Ising model on the triangular lattice, with J₁, J₂, J₄, J₅, J₆ and J₇

The infinite triangular lattice consists of the integer points (x, y), with metric R² = x² + xy + y². Each site has a spin σ = ±1, and H = Σ J σᵢσⱼ, counting each pair once, with couplings labelled by symmetry class.

class | R² | example | pairs per site
1 | 1 | (0,0) to (1,0) | 3
2 | 3 | (0,0) to (1,1) | 3
4 | 7 | (0,0) to (2,1) | 6
5 | 9 | (0,0) to (3,0) | 3
6 | 12 | (0,0) to (2,2) | 3
7 | 13 | (0,0) to (3,1) | 6

Bound the ground-state energy per site, E₀, for (J₁, J₂, J₄, J₅, J₆, J₇) = (20, 7, 2, 7, 5, 1), (3, −1, −1, −1, 1, 1), (−3, −1, 1, 1, −1, 1) and (8, −4, 3, 2, 3, −1).

With spatial averages C = ⟨σᵢσⱼ⟩, the energy per site is E = 3J₁C₁ + 3J₂C₂ + 6J₄C₄ + 3J₅C₅ + 3J₆C₆ + 6J₇C₇. An inequality that holds in every state of a small cluster can be averaged over all the cluster's symmetry images. That makes it a linear constraint on these moments in any configuration, periodic or not. Below, a, b, c, … are the values on a cluster's sites, in order, and brackets give the classes of their pairs. Each step adds a constraint that the last optimum violates, and minimizes E again. The steps were picked from a wider search, with the final certificate known.

For (20, 7, 2, 7, 5, 1), E = 60C₁ + 21C₂ + 12C₄ + 21C₅ + 15C₆ + 6C₇. Term by term, E ≥ −135 at the moments (C₁, C₂, C₄, C₅, C₆, C₇) = (−1, −1, −1, −1, −1, −1).
On the equilateral triangle a (0,0), b (1,0), c (0,1) [all pairs in class 1], ⟨(a+b+c)²⟩ = 3 + 6C₁ ≥ 1, as the sum is odd, so L₁ = 1 + 3C₁ ≥ 0. It was −2 at the last optimum; now linear programming gives E ≥ −95 at (−1/3, −1, −1, −1, −1, −1).
On the equilateral triangle a (0,0), b (3,0), c (0,3) [all pairs in class 5], (a+b+c)² ≥ 1 gives L₂ = 1 + 3C₅ ≥ 0. It was −2; now E ≥ −81 at (−1/3, −1, −1, −1/3, −1, −1).
On (2,0), (0,1), (1,2) [all pairs in class 2], (a+b+c)² ≥ 1 gives L₃ = 1 + 3C₂ ≥ 0. It was −2; now E ≥ −67 at (−1/3, −1/3, −1, −1/3, −1, −1).
On (2,−2), (−2,0), (0,2) [all pairs in class 6], (a+b+c)² ≥ 1 gives L₄ = 1 + 3C₆ ≥ 0. It was −2; now E ≥ −57 at (−1/3, −1/3, −1, −1/3, −1/3, −1).
On (3,0), (0,1), (1,3) [all pairs in class 4], (a+b+c)² ≥ 1 gives L₅ = 1 + 3C₄ ≥ 0. It was −2; now E ≥ −49 at (−1/3, −1/3, −1/3, −1/3, −1/3, −1).
On (1,−3), (−3,0), (0,1) [all pairs in class 7], (a+b+c)² ≥ 1 gives L₆ = 1 + 3C₇ ≥ 0. It was −2; now E ≥ −45 at (−1/3, −1/3, −1/3, −1/3, −1/3, −1/3).
On a (0,0), b (1,0), c (0,1), d (1,1), e (2,2) [ab, ac, bc, bd, cd in class 1; ad, de in 2; be, ce in 4; ae in 6], ⟨(a+b+c+d+e)²⟩ = 5 + 10C₁ + 4C₂ + 4C₄ + 2C₆ ≥ 1, so L₇ = 2 + 5C₁ + 2C₂ + 2C₄ + C₆ ≥ 0. It was −4/3; now E ≥ −37 at (−1/3, −1/3, 1/3, −1/3, −1/3, −1/3).
On a (2,−1), b (0,0), c (3,0), d (2,2), e (0,3) [ab, ac, cd, de in 2; ad, bc, be, ce in 5; ae, bd in 6], ⟨(a+b+c+d+e)²⟩ = 5 + 8C₂ + 8C₅ + 4C₆ ≥ 1, so L₈ = 1 + 2C₂ + 2C₅ + C₆ ≥ 0. It was −2/3; now E ≥ −34 at (−1/3, 0, 0, −1/3, −1/3, −1/3).
On a (1,−1), b (0,0), c (1,0), d (0,1), e (3,1), add these lines, whose means follow the arrows:
  ab + ac + bc + bd + cd → 5C₁
  ad → C₂
  ce → C₄
  de → C₅
  ae → C₆
  be → C₇
Over 2⁵ states the least sum is −2, so L₉ = 2 + 5C₁ + C₂ + C₄ + C₅ + C₆ + C₇ ≥ 0. It was −2/3; now E ≥ −30 at (−1/3, 0, 0, −1/3, −1/3, 1/3).
The certificate is E + 30 = 5L₁ + 2L₂ + (1/2)L₄ + 3L₇ + (9/2)L₈ + 6L₉, in which no term is negative. From above, a search of periodic cells suggests σ = −1 only where 3x − y ≡ 0, 1, 2, 3 mod 8 (8-site cell). Per cell 16 of 24, 12 of 24, 24 of 48, 16 of 24, 16 of 24 and 16 of 48 pairs are antiparallel, which matches the optimum, so E₀ = −30.
Relative to the ordering energy (a uniformly random configuration’s energy minus this one’s), 30, the gap went 350%, 217%, 170%, 123%, 90%, 63%, 50%, 23%, 13%, 0, and dropping one constraint reopens it to 17% (L₁), 6.7% (L₂), 3.3% (L₄), 6.7% (L₇), 10% (L₈) or 13% (L₉). For general couplings the multipliers are J₁ − 5J₄ − 5J₇ on L₁, 2J₄ + J₅ − J₂ − 2J₇ on L₂, (2J₆ − J₂ − 2J₇)/2 on L₄, 3J₄ − 3J₇ on L₇, (3J₂ − 6J₄)/2 on L₈ and 6J₇ on L₉. Varying J₆ alone, the proof holds for J₆ ≥ 9/2.

For (3, −1, −1, −1, 1, 1), E = 9C₁ − 3C₂ − 6C₄ − 3C₅ + 3C₆ + 6C₇. With L₁ to L₉, E ≥ −18 at (−1/3, 1, 1, 1, −1/3, −1/3).
On (0,0), (2,1), (1,2) [bc in 1; ab, ac in 4], (b+c−a)² ≥ 1 gives L₁₀ = 1 + C₁ − 2C₄ ≥ 0. It was −4/3; now E ≥ −14 at (−1/3, 1, 1/3, 1, −1/3, −1/3).
On (0,0), (1,1), (2,2) [ab, bc in 2; ac in 6], (a−b+c)² ≥ 1 gives L₁₁ = 1 − 2C₂ + C₆ ≥ 0. It was −4/3; now E ≥ −12 at (−1/3, 1/3, 1/3, 1, −1/3, −1/3).
On (0,0), (3,0), (0,1) [ac in 1; bc in 4; ab in 5], (a−b+c)² ≥ 1 gives L₁₂ = 1 + C₁ − C₄ − C₅ ≥ 0. It was −2/3; now E ≥ −10 at (−1/3, 1/3, 1/3, 1/3, −1/3, −1/3).
On a (0,0), b (3,0), c (0,1), d (2,1), e (0,2) [ac, bd, ce in 1; de in 2; ae, cd in a further class 3, with R² = 4; ad, bc, be in 4; ab in 5], ⟨(a−b+c−d+e)²⟩ = 5 + 6C₁ − 2C₂ − 6C₄ − 2C₅ ≥ 1, so L₁₃ = 2 + 3C₁ − C₂ − 3C₄ − C₅ ≥ 0. It was −2/3; now E ≥ −9 at (−1/3, 1/3, 0, 2/3, −1/3, −1/3).
On a (1,−2), b (0,0), c (3,0), d (2,1), e (−1,2), add:
  cd → C₁
  −(ab + be) → −2C₂
  de − bd → 0, in class 4
  −bc → −C₅
  ac + ae + ce → 3C₆
  ad → C₇
Over 2⁵ states the least sum is −2, so L₁₄ = 2 + C₁ − 2C₂ − C₅ + 3C₆ + C₇ ≥ 0. It was −1; now E ≥ −42/5 at (−1/3, −1/15, 1/5, 7/15, −1/3, −1/3).
On a (0,−1), b (−1,0), c (1,0), d (2,0), e (1,1), f (0,2) [ab, cd, ce, de, ef in 1; ac, cf in 2; bc, df in 3; ad, ae, be, bf in 4; af, bd in 5], ⟨(c+d+2e+f−a−b)²⟩ = 9 + 16C₁ − 12C₄ − 4C₅ ≥ 1, so L₁₅ = 2 + 4C₁ − 3C₄ − C₅ ≥ 0. It was −2/5; now E ≥ −8 at (−1/3, 1/3, 1/3, −1/3, −1/3, −1/3).
The certificate is E + 8 = (1/3)L₁ + (5/3)L₆ + L₁₃ + L₁₄ + L₁₅. Take σ = −1 only where x − y ≡ 0, 1 mod 4 (4-site cell). Per cell 8 of 12, 4 of 12, 8 of 24, 8 of 12, 8 of 12 and 16 of 24 pairs are antiparallel, which matches the optimum, so E₀ = −8.
Relative to the ordering energy, 8, the gap went 125%, 75%, 50%, 25%, 13%, 5.0%, 0, and dropping one constraint reopens it to 2.7% (L₁), 42% (L₆), 3.1% (L₁₃), 13% (L₁₄) or 5.0% (L₁₅). The simpler choice of σ = +1 only where x − y ≡ 0 mod 3 (3-site √3×√3 cell) has moments (−1/3, 1, −1/3, 1, 1, −1/3), so the certificate's nonzero terms are L₁₄ = 4/3 and L₁₅ = 2/3, and it lies 4/3 + 2/3 = 2 above the lower bound.

For (−3, −1, 1, 1, −1, 1), E = −9C₁ − 3C₂ + 6C₄ + 3C₅ − 3C₆ + 6C₇. With L₁ to L₁₅, E ≥ −20 at (1, 1, −1/3, −1/3, 1, −1/3).
On (0,0), (1,0), (2,1) [ab in 1; bc in 2; ac in 4], (a−b+c)² ≥ 1 gives L₁₆ = 1 − C₁ − C₂ + C₄ ≥ 0. It was −4/3; now E ≥ −16 at (1, −1/3, −1/3, −1/3, 1, −1/3).
On (4,0), (0,1), (0,2) [bc in 1; ac in 6; ab in 7], (a+b−c)² ≥ 1 gives L₁₇ = 1 − C₁ − C₆ + C₇ ≥ 0. It was −4/3; now E ≥ −34/3 at (7/9, −1/9, −1/3, −1/3, −1/9, −1/3).
On (0,0), (1,0), (1,1) [ab, bc in 1; ac in 2], (a−b+c)² ≥ 1 gives L₁₈ = 1 − 2C₁ + C₂ ≥ 0. It was −2/3; now E ≥ −32/3 at (5/9, 1/9, −1/3, −1/3, 1/9, −1/3).
On the sites of L₇, ⟨(b+c+e−a−d)²⟩ = 5 − 6C₁ + 4C₄ − 2C₆ ≥ 1, so L₁₉ = 2 − 3C₁ + 2C₄ − C₆ ≥ 0. It was −4/9; now E ≥ −10 at (2/3, 1/3, 0, −1/3, 0, −1/3).
On the sites of L₈, ⟨(b+c+e−a−d)²⟩ = 5 − 8C₂ + 8C₅ − 4C₆ ≥ 1, so L₂₀ = 1 − 2C₂ + 2C₅ − C₆ ≥ 0. It was −1/3; now E ≥ −68/7 at (13/21, 5/21, −1/7, −1/3, −1/7, −1/3).
On (0,0), (1,0), (2,0) [ab, bc in 1; ac in 3], (a−b+c)² ≥ 1 gives 1 − 2C₁ + C₃ ≥ 0. On a (−1,0), b (0,0), c (2,0), d (0,2), e (1,2) [ab, de in 1; ce in 2; bc, bd, cd in 3; ad, be in 4; ac in 5; ae in 6], ⟨(a−b+c+d−e)²⟩ = 5 − 4C₁ − 2C₂ + 4C₄ + 2C₅ − 2C₆ − 2C₃ ≥ 1, so 2 − 2C₁ − C₂ + 2C₄ + C₅ − C₆ − C₃ ≥ 0. Adding these two cancels C₃ and leaves L₂₁ = 3 − 4C₁ − C₂ + 2C₄ + C₅ − C₆ ≥ 0. It was −4/21; now E ≥ −48/5 at (7/15, 1/5, −1/3, −1/3, −1/15, −1/3).
The certificate is E + 48/5 = (2/5)L₂ + 2L₆ + (6/5)L₁₆ + (9/5)L₁₉ + (3/5)L₂₀ + (3/5)L₂₁. Take σ = −1 only where x − y ≡ 0, 1, 2, 3, 4 mod 10 (10-site cell). Per cell 8 of 30, 12 of 30, 40 of 60, 20 of 30, 16 of 30 and 40 of 60 pairs are antiparallel, which matches the optimum, so E₀ = −48/5.
Relative to the ordering energy, 48/5, the gap went 108%, 67%, 18%, 11%, 4.2%, 1.2%, 0, and dropping one constraint reopens it to 25% (L₆), 1.2% (L₁₉), 4.2% (L₂₀) or 1.2% (L₂₁). Dropping just L₂ or L₁₆ costs nothing. As C₁ = 7/15 + (2/15)L₂ + (2/5)L₁₆ + (3/5)L₁₉ + (1/5)L₂₀ − (4/5)L₂₁, any configuration within ε of E₀ has 7/15 − (4/3)ε ≤ C₁ ≤ 7/15 + (1/3)ε.

For (8, −4, 3, 2, 3, −1), E = 24C₁ − 12C₂ + 18C₄ + 6C₅ + 9C₆ − 6C₇. With L₁ to L₂₁, E ≥ −29 at (−1/3, 1/3, −1/3, −1/3, −1/3, 1).
On (0,0), (3,1), (1,2) [bc in 2; ac in 4; ab in 7], (a−b+c)² ≥ 1 gives L₂₂ = 1 − C₂ + C₄ − C₇ ≥ 0. It was −2/3; now E ≥ −25 at (−1/3, 1/3, −1/3, −1/3, −1/3, 1/3).
On a (4,−2), b (0,0), c (1,0), d (0,1), e (2,2) [bc, bd, cd in 1; ac, ce, de in 4; ab, ae, be in 6; ad in 7], ⟨(a+b+c+d+e)²⟩ = 5 + 6C₁ + 6C₄ + 6C₆ + 2C₇ ≥ 1, so L₂₃ = 2 + 3C₁ + 3C₄ + 3C₆ + C₇ ≥ 0. It was −2/3; now E ≥ −23 at (−1/3, 1/3, −1/6, −1/3, −1/3, 1/2).
On a (0,0), b (2,0), c (−1,1), d (2,1), e (0,2) [ac, bd in 1; ce, de in 2; ab, ae, be in 3; ad, bc in 4; cd in 5], ⟨(a+b+c+d−e)²⟩ = 5 + 4C₁ − 4C₂ + 4C₄ + 2C₅ − 2C₃ ≥ 1, so 2 + 2C₁ − 2C₂ + 2C₄ + C₅ − C₃ ≥ 0. On a (0,−1), b (−1,0), c (2,0), d (1,1), e (0,2) [ab, cd, de in 1; ce in 3; ac, ad, bd, be in 4; ae, bc in 5], ⟨(a+b+c+d+e)²⟩ = 5 + 6C₁ + 8C₄ + 4C₅ + 2C₃ ≥ 1, so 2 + 3C₁ + 4C₄ + 2C₅ + C₃ ≥ 0. Adding these two cancels C₃ and leaves L₂₄ = 4 + 5C₁ − 2C₂ + 6C₄ + 3C₅ ≥ 0. It was −1/3; now E ≥ −67/3 at (−1/3, 1/3, −1/6, −2/9, −1/3, 1/2).
The certificate is E + 67/3 = (14/3)L₁ + (8/3)L₄ + L₁₁ + 6L₂₂ + 2L₂₄. Take σ = −1 only where x − y ≡ 0, 1, 3, 5, 8, 10 mod 12 (12-site cell). Per cell 24 of 36, 12 of 36, 40 of 72, 24 of 36, 24 of 36 and 16 of 72 pairs are antiparallel, and the moments are (−1/3, 1/3, −1/9, −1/3, −1/3, 5/9), so E₀ = −67/3.
Relative to the ordering energy, 67/3, the gap went 30%, 12%, 3.0%, 0, and dropping one constraint reopens it to 8.4% (L₁), 2.5% (L₄), 1.2% (L₁₁), 18% (L₂₂) or 3.0% (L₂₄). The simpler choice of σ = −1 only where x − y ≡ 0, 2, 4 mod 7 (7-site cell) has moments (−1/3, 5/21, −1/7, −1/3, −1/7, 13/21), so the certificate's nonzero terms are L₄ = 4/7 and L₁₁ = 8/21, and it lies (8/3)·(4/7) + 8/21 = 40/21 above the lower bound.

The searches whose results were kept took 0.4 s, with candidate clusters and inequalities already listed.